A decomino in the magnetic field B = 2.5

· ■ ■ ■ ·
■ ■ ■ ■ ■
■ ■ · · ·

These unit squares have the origin at the picture's lower left corner. Bound the lowest eigenvalue λ₁ of the continuum (−i∇ − A)², with curl A = B and hard walls.

Bounds, including that on |A|, are rounded outwards (lower ones down, upper ones up). Percentages come from the printed bounds.

The flux is 2.5×10/2π = 3.98 quanta. Take A = B(0.1x − 0.7y + 1, 0.3x − 0.1y − 0.6).

hull corner | A/B | squared
(4, 3) | (−0.7, 0.3) | 0.58
(1, 3) | (−1, −0.6) | 1.36
(0, 2) | (−0.4, −0.8) | 0.8
(0, 0) | (1, −0.6) | 1.36
(2, 0) | (1.2, 0) | 1.44
(5, 1) | (0.8, 0.8) | 1.28
(5, 2) | (0.1, 0.7) | 0.5

So |A| ≤ 1.2B, and by the triangle inequality no √λₙ moves faster than 1.2 per unit of B. If the bound so carried for level n exceeds Ritz value n − 1, Lehmann–Goerisch restores tight lower bounds below n. Each step thus spends at least one level. At B = 0, where Lehmann–Goerisch starts the chain from Liu's bound on a higher level, 3.1516 ≤ λ₁ ≤ 3.1520. Each row carries one bound to the next field, checks it against the Ritz value below it, and encloses λ₁ there.

at the old B | new B | carried bound | Ritz | λ₁
λ₃₄ ≥ 52.90 | 0.02 | (√52.90 − 0.024)² ≥ 52.55 | λ₃₃ ≤ 49.65 | 3.151 to 3.152
λ₃₁ ≥ 48.73 | 0.04 | (√48.73 − 0.024)² ≥ 48.39 | λ₃₀ ≤ 46.76 | 3.151 to 3.153
λ₂₉ ≥ 45.44 | 0.06 | (√45.44 − 0.024)² ≥ 45.11 | λ₂₈ ≤ 44.45 | 3.151 to 3.153
λ₂₆ ≥ 42.10 | 0.08 | (√42.10 − 0.024)² ≥ 41.78 | λ₂₅ ≤ 41.29 | 3.152 to 3.153
λ₂₄ ≥ 40.00 | 0.1 | (√40.00 − 0.024)² ≥ 39.69 | λ₂₃ ≤ 38.95 | 3.152 to 3.153
λ₂₃ ≥ 38.59 | 0.12 | (√38.59 − 0.024)² ≥ 38.29 | λ₂₂ ≤ 37.73 | 3.152 to 3.154
λ₂₂ ≥ 37.19 | 0.3 | (√37.19 − 0.216)² ≥ 34.60 | λ₂₁ ≤ 34.23 | 3.160 to 3.161
λ₁₉ ≥ 32.60 | 0.42 | (√32.60 − 0.144)² ≥ 30.97 | λ₁₈ ≤ 30.47 | 3.169 to 3.170
λ₁₈ ≥ 30.29 | 0.56 | (√30.29 − 0.168)² ≥ 28.46 | λ₁₇ ≤ 28.16 | 3.182 to 3.184
λ₁₇ ≥ 27.97 | 0.64 | (√27.97 − 0.096)² ≥ 26.96 | λ₁₆ ≤ 26.64 | 3.192 to 3.193
λ₁₆ ≥ 26.43 | 0.68 | (√26.43 − 0.048)² ≥ 25.93 | λ₁₅ ≤ 25.58 | 3.197 to 3.199
λ₁₅ ≥ 25.46 | 0.74 | (√25.46 − 0.072)² ≥ 24.73 | λ₁₄ ≤ 24.32 | 3.206 to 3.207
λ₁₄ ≥ 24.20 | 0.8 | (√24.20 − 0.072)² ≥ 23.49 | λ₁₃ ≤ 23.21 | 3.215 to 3.216
λ₁₃ ≥ 23.07 | 0.86 | (√23.07 − 0.072)² ≥ 22.38 | λ₁₂ ≤ 22.12 | 3.225 to 3.226
λ₁₂ ≥ 21.96 | 1.02 | (√21.96 − 0.192)² ≥ 20.19 | λ₁₁ ≤ 20.10 | 3.255 to 3.256
λ₁₁ ≥ 19.91 | 1.14 | (√19.91 − 0.144)² ≥ 18.64 | λ₁₀ ≤ 18.49 | 3.281 to 3.282
λ₁₀ ≥ 18.43 | 1.38 | (√18.43 − 0.288)² ≥ 16.04 | λ₉ ≤ 15.91 | 3.340 to 3.342
λ₉ ≥ 15.82 | 1.46 | (√15.82 − 0.096)² ≥ 15.06 | λ₈ ≤ 14.95 | 3.363 to 3.364
λ₈ ≥ 14.88 | 1.62 | (√14.88 − 0.192)² ≥ 13.43 | λ₇ ≤ 13.34 | 3.411 to 3.412
λ₇ ≥ 13.25 | 1.76 | (√13.25 − 0.168)² ≥ 12.05 | λ₆ ≤ 11.93 | 3.457 to 3.459
λ₆ ≥ 11.88 | 1.82 | (√11.88 − 0.072)² ≥ 11.38 | λ₅ ≤ 11.17 | 3.478 to 3.479
λ₅ ≥ 11.13 | 2.02 | (√11.13 − 0.24)² ≥ 9.586 | λ₄ ≤ 9.390 | 3.552 to 3.554
λ₄ ≥ 9.347 | 2.42 | (√9.347 − 0.48)² ≥ 6.642 | λ₃ ≤ 6.523 | 3.722 to 3.724
λ₃ ≥ 6.502 | 2.5 | (√6.502 − 0.096)² ≥ 6.021 | λ₂ ≤ 4.891 | 3.75954 to 3.76032

After 24 steps with 1331 quintic functions (16 s), 3.75954 ≤ λ₁ ≤ 3.76032, a width of 0.13% of the magnetic shift, which is about 3.76032 − 3.1516 = 0.60872. Also 4.888 ≤ λ₂ ≤ 4.891. The Landau bound λ₁ ≥ B reaches 66% of λ₁, and the diamagnetic bound, which is the field-free 3.1516, reaches 84%. Uncertified, the field-free state has the position covariance C ≈ [0.518, 0.154; 0.154, 0.228], so its shift B² det C/tr C ≈ 0.791 in the best linear gauge is 1.30 times the true one.